Ising model on the square-octagon lattice: how to share the energy among clusters

The infinite square-octagon lattice consists of the integer points (x, y) with exactly one coordinate divisible by 3, with metric R² = x² + y². Each site has a spin σ = ±1, and H = Σ J σᵢσⱼ − Σ h σᵢ, counting each pair once, with couplings labelled by symmetry class.

class | R² | example | pairs per site
1 | 1 | (1,0) to (2,0) | 1/2
2 | 2 | (1,0) to (0,1) | 1

Bound the ground-state energy per site, E₀, for (J₁, J₂, h) = (5, 2, 7), (4, −1, 2) and (−5, 2, 3).

With spatial averages M = ⟨σ⟩ and C = ⟨σᵢσⱼ⟩, the energy per site is E = (1/2)J₁C₁ + J₂C₂ − hM. If a cluster's energy ε averages to E over its symmetry images, then E₀ ≥ min ε. Equal shares divide each coefficient by the number of such terms in the cluster. Optimized shares, from a linear program, move weight between terms that are congruent under the lattice's symmetries. Consistent marginals also allow differences of congruent products that are not in H, which average to zero too. Every bound is checked exactly on all states. The clusters need not be nested, and a site's letter also stands for its value.

sites | cluster | terms in M, C₁, C₂ | states up to symmetry
4 | a (1,0), b (2,0), c (0,1), d (0,2) | 4, 2, 1 | 10
5 | a (0,−1), b (−1,0), c (1,0), d (2,0), e (0,1) | 5, 1, 4 | 24
8 | a (1,0), b (2,0), c (0,1), d (3,1), e (0,2), f (3,2), g (1,3), k (2,3) | 8, 4, 4 | 43
10 | a (0,−1), b (−1,0), c (1,0), d (2,0), e (0,1), f (3,1), g (0,2), k (3,2), l (1,3), m (2,3) | 10, 4, 7 | 528

The 4-site cluster can be checked by hand. The table below lists its states up to symmetry, with their sums of the terms in M, C₁, C₂, and their energies.
For (5, 2, 7), equal shares for (M, C₁, C₂) are (−7/4, 5/4, 2), which gives ε₁ ≥ −11/2. Adding (1/2)(b + d) − (1/2)(a + c), which averages to 0, gives ε₁′ ≥ −9/2.
For (4, −1, 2), equal shares are (−1/2, 1, −1), which gives ε₂ ≥ −3.
For (−5, 2, 3), equal shares are (−3/4, −5/4, 2), which gives ε₃ ≥ −9/2.

abcd | sums of its terms | 4ε₁ | 2ε₁′ | 2ε₂ | 4ε₃
++++ | 4, 2, 1 | −10 | −5 | −2 | −14
+++− | 2, 0, 1 | −6 | −5 | −4 | 2
++−+ | 2, 0, −1 | −22 | −9 | 0 | −14
++−− | 0, 2, −1 | 2 | 1 | 6 | −18
+−+− | 0, −2, 1 | −2 | −5 | −6 | 18
+−−+ | 0, −2, −1 | −18 | −9 | −2 | 2
+−−− | −2, 0, −1 | 6 | 1 | 4 | −2
−+−+ | 0, −2, 1 | −2 | 3 | −6 | 18
−+−− | −2, 0, 1 | 22 | 13 | 0 | 14
−−−− | −4, 2, 1 | 46 | 23 | 6 | 10

For (5, 2, 7), take σ = −1 only where 3x + y ≡ 0, 1, 5 mod 6 (8-site cell). Its moments (M, C₁, C₂) are (0, −1, −1), so E₀ ≤ −9/2. The table gives a lowest state of each cluster under equal shares, and its lower bounds. Gaps, in brackets, are relative to the ordering energy (a uniformly random configuration’s energy minus this one’s), 9/2. Consistent marginals gain nothing over optimized shares on these clusters. An entry “same” repeats the bound to its left.

sites | lowest state | equal | optimized
4 | ++−+ | −11/2 (22%) | −9/2
5 | ++−++ | −67/10 (49%) | −9/2
8 | +−−++−−+ | −9/2 | same
10 | +++−−++−−+ | −333/70 (5.7%) | −9/2

So E₀ = −9/2. On 4 sites equal shares pick ++−+, which, averaged over the cluster's symmetries, gives ⟨a⟩ = 0 but ⟨b⟩ = 1, although these are congruent.

For (4, −1, 2), take σ = −1 only where x + y ≡ 0 mod 2 (8-site cell). Its moments are (0, −1, 1), so E₀ ≤ −3. Gaps, in brackets, are relative to the ordering energy, 3. Consistent marginals gain nothing over optimized shares on these clusters.

sites | lowest state | equal | optimized
4 | +−+− | −3 | same
5 | +++−+ | −21/5 (40%) | −3
8 | +−+−−+−+ | −3 | same
10 | +++−+−−+−+ | −17/5 (13%) | −3

So E₀ = −3. On 5 sites equal shares pick +++−+, which gives ⟨d⟩ = −1 but ⟨a⟩ = 1.

For (−5, 2, 3), take σ = −1 only where x ≡ 1, 2 mod 3 (4-site cell). Its moments are (0, 1, −1), so E₀ ≤ −9/2. Gaps, in brackets, are relative to the ordering energy, 9/2. Consistent marginals gain nothing over optimized shares on these clusters.

sites | lowest state | equal | optimized
4 | ++−− | −9/2 | same
5 | −+++− | −51/10 (13%) | −9/2
8 | ++−−−−++ | −9/2 | same
10 | +−−−++++++ | −319/70 (1.3%) | −9/2

So E₀ = −9/2.

The linear programs for the two largest clusters took 0.03 s on 8 sites and 0.3 s on 10 sites.